A sum of squares for a cluster–Ising model on an infinite sawtooth chain

Each site has a spin ½ with Pauli matrices X, Y, Z, and a string is a product of these. H is the sum of h over all shifts of the site numbers by multiples of 2. Enclose the ground-state energy per cell, e₀, for
  (a) h = −Z₁Z₂X₃Z₄Z₅ − 3Z₁X₂Z₃ − 2X₁X₂ − 2X₁X₃ − 2X₂X₃
  (b) h = −3Z₁Z₂X₃Z₄Z₅ − Z₁X₂Z₃ + 3Y₁Y₂ + 2Y₁Y₃ + Y₂Y₃
  (c) h = −Z₁Z₂X₃Z₄Z₅ − Z₁X₂Z₃ + 4Z₁Z₂ + 2Z₁Z₃ + 2Z₂Z₃

Bounds are rounded outwards (lower ones down, upper ones up). Unless stated otherwise, percentages come from the rounded numbers as printed.

(a) Giving each term its own lowest eigenvalue, e₀ ≥ −10. The aim is to write the energy as a constant plus squares A†A, whose means cannot be negative. H is unchanged by shifts. Average the ground state over them, and write ≃ between operators that then have equal means. In A†A, two strings with real coefficients leave a cross term only if they commute, and a relative factor i reverses that. Take
  A₁ = 8 − 3Z₁Z₂X₃Z₄Z₅ − 4X₅X₆ − 4X₅X₇ − 3iZ₃Y₅
    A₁†A₁ = 114 − 48Z₁Z₂X₃Z₄Z₅ − 64X₅X₆ − 64X₅X₇ + 32X₆X₇ − 24Z₃Z₅X₆ − 24Z₃Z₅X₇ ≃ 114 − 48Z₁Z₂X₃Z₄Z₅ − 64X₁X₂ − 64X₁X₃ + 32X₂X₃ − 24Z₁Z₃X₄ − 24Z₁Z₃X₅
  A₂ = 8 − 9Z₁X₂Z₃ − 2X₃X₄ − 2X₃X₅ + 6iZ₁Y₃
    A₂†A₂ = 189 − 144Z₁X₂Z₃ − 32X₃X₄ − 32X₃X₅ − 108X₂X₃ + 8X₄X₅ + 24Z₁Z₃X₄ + 24Z₁Z₃X₅ ≃ 189 − 144Z₁X₂Z₃ − 32X₁X₂ − 32X₁X₃ − 100X₂X₃ + 24Z₁Z₃X₄ + 24Z₁Z₃X₅
Let W = A₁†A₁ + A₂†A₂, and compare it with the energy term by term:
operator | coefficient in W | in 48h
Z₁Z₂X₃Z₄Z₅ | −48 | −48
Z₁X₂Z₃ | −144 | −144
X₁X₂ | −64 − 32 = −96 | −96
X₁X₃ | −64 − 32 = −96 | −96
X₂X₃ | 32 − 100 = −68 | −96
Z₁Z₃X₄ | −24 + 24 = 0 | 0
Z₁Z₃X₅ | −24 + 24 = 0 | 0
1 | 114 + 189 = 303 | 0
So 48h ≃ W − 303 − 28X₂X₃. As ⟨W⟩ ≥ 0 and no string's mean exceeds 1 in size, e₀ ≥ (−303 − 28)/48 = −331/48 ≥ −6.8959.

For an upper bound, start from the uniform mixture with X₁X₂ = X₂X₃ = X₃X₄ = X₄X₅ = 1, repeated every four sites. With c = cos θ and s = sin θ, U = exp(iθG/2) has U†PU = cP + i·sPG if P anticommutes with G. Apply U, with all its repeats, in turn for
  G = Z₃Y₅, c₁ = 24/25, s₁ = 7/25
  G = Y₁Z₃, c₂ = 40/41, s₂ = 9/41
Only products of the fixed strings have nonzero means in the starting state, so ⟨Z₁Z₂X₃Z₄Z₅⟩ = ⟨Z₃Z₄X₅Z₆Z₇⟩ = 0, ⟨Z₁X₂Z₃⟩ = c₁s₂ = 216/1025, ⟨X₁X₂⟩ = ⟨X₂X₃⟩ = ⟨X₃X₄⟩ = ⟨X₄X₅⟩ = c₁c₂ = 192/205, ⟨X₁X₃⟩ = c₁² = 576/625, ⟨Z₃X₄Z₅⟩ = s₁c₂ = 56/205, ⟨X₃X₅⟩ = c₂² = 1600/1681. The terms of h and of its shift by 2 give e₀ ≤ [−3·(216/1025) − 2·(192/205) − 2·(576/625) − 2·(192/205) − 3·(56/205) − 2·(192/205) − 2·(1600/1681) − 2·(192/205)]/2 ≤ −6.3456.

Hence −6.8959 ≤ e₀ ≤ −6.3456, a gap of 8.7% of the trial energy's depth below the spectrum's mean (at 0). A ring of 12 sites gives −6.419 (uncertified). Of the unrounded lower bound's slack in that ring, in shares rounded to add up, the squares in turn hold 43%, 48%, and the leftover terms 9%.

(b) Term by term, e₀ ≥ −10. Average as before. Take
  A₁ = 6 − 3Z₁Z₂X₃Z₄Z₅ − Z₃X₄Z₅ + 3Y₅Y₆ + 2Y₅Y₇
    A₁² = 59 − 36Z₁Z₂X₃Z₄Z₅ − 12Z₃X₄Z₅ + 36Y₅Y₆ + 24Y₅Y₇ + 6Z₁Z₂Y₃Y₄ + 12Y₆Y₇ ≃ 59 − 36Z₁Z₂X₃Z₄Z₅ − 12Z₁X₂Z₃ + 36Y₁Y₂ + 24Y₁Y₃ + 6Z₁Z₂Y₃Y₄ + 12Y₂Y₃
Let W = A₁²:
operator | in W | in 12h
Z₁Z₂X₃Z₄Z₅ | −36 | −36
Z₁X₂Z₃ | −12 | −12
Y₁Y₂ | 36 | 36
Y₁Y₃ | 24 | 24
Y₂Y₃ | 12 | 12
Z₁Z₂Y₃Y₄ | 6 | 0
1 | 59 | 0
So 12h ≃ W − 59 − 6Z₁Z₂Y₃Y₄. Thus e₀ ≥ (−59 − 6)/12 = −65/12 ≥ −5.4167.

For an upper bound, start from the uniform mixture with Y₁Y₂ = Y₁Y₃ = −1, repeated every two sites. Apply U, with all its repeats, for
  G = Z₁Z₂X₃Z₄X₅Y₆, c₁ = 15/17, s₁ = 8/17
Then ⟨Z₁Z₂X₃Z₄Z₅⟩ = s₁ = 8/17, ⟨Z₁X₂Z₃⟩ = 0, ⟨Y₁Y₂⟩ = −c₁ = −15/17, ⟨Y₁Y₃⟩ = −c₁² = −225/289, ⟨Y₂Y₃⟩ = c₁ = 15/17. This gives ⟨h⟩ = −3·(8/17) + 3·(−15/17) + 2·(−225/289) + 15/17 = −1368/289 ≤ −4.7335.

Hence −5.4167 ≤ e₀ ≤ −4.7335, a gap of 14% of the trial energy's depth below the spectrum's mean (at 0). A ring of 12 sites gives −5.177.

(c) Term by term, e₀ ≥ −10. Average as before. Take
  A₁ = 3 + Z₁Z₂X₃Z₄Z₅ + 3Z₃Z₄ + Z₃Z₅ + 3Z₄Z₅ + 3X₄ − 3iZ₃Y₄ − 3iZ₁Z₂Y₃Z₅
    A₁†A₁ = 56 − 12Z₁Z₂X₃Z₄Z₅ + 48Z₃Z₄ + 24Z₃Z₅ + 24Z₄Z₅ − 12Z₃X₄Z₅ ≃ 56 − 12Z₁Z₂X₃Z₄Z₅ + 48Z₁Z₂ + 24Z₁Z₃ + 24Z₂Z₃ − 12Z₁X₂Z₃
Let W = A₁†A₁:
operator | in W | in 12h
Z₁Z₂X₃Z₄Z₅ | −12 | −12
Z₁X₂Z₃ | −12 | −12
Z₁Z₂ | 48 | 48
Z₁Z₃ | 24 | 24
Z₂Z₃ | 24 | 24
1 | 56 | 0
So 12h ≃ W − 56. As ⟨W⟩ ≥ 0, e₀ ≥ −14/3 ≥ −4.6667.

For an upper bound, take these blocks side by side (unnormalized, with Z = 1 on ↑), repeated every four sites:
  |↑↑⟩ − 5|↑↓⟩ on sites 1 and 2, with ⟨Z₁⟩ = 1, ⟨Z₂⟩ = ⟨Z₁Z₂⟩ = −12/13, ⟨X₁Z₂⟩ = 0, ⟨Z₁X₂⟩ = −5/13
  |↑↑⟩ + 2|↑↓⟩ − 7|↓↑⟩ + 2|↓↓⟩ on sites 3 and 4, with ⟨Z₃⟩ = ⟨Z₃Z₄⟩ = −24/29, ⟨Z₄⟩ = 21/29, ⟨X₃Z₄⟩ = −11/29, ⟨Z₃X₄⟩ = 16/29
A term's mean is the product of its parts' means in the blocks. The terms of h and of its shift by 2 give e₀ ≤ [−(−12/13)·(−11/29) − (−5/13)·(−24/29) + 4·(−12/13) + 2·(−24/29) + 2·(−12/13)·(−24/29) − 16/29 + 4·(−24/29) + 2·(−24/29) + 2·(21/29)]/2 = −1613/377 ≤ −4.2785.

Hence −4.6667 ≤ e₀ ≤ −4.2785, a gap of 9.1% of the trial energy's depth below the spectrum's mean (at 0). A ring of 12 sites gives −4.581.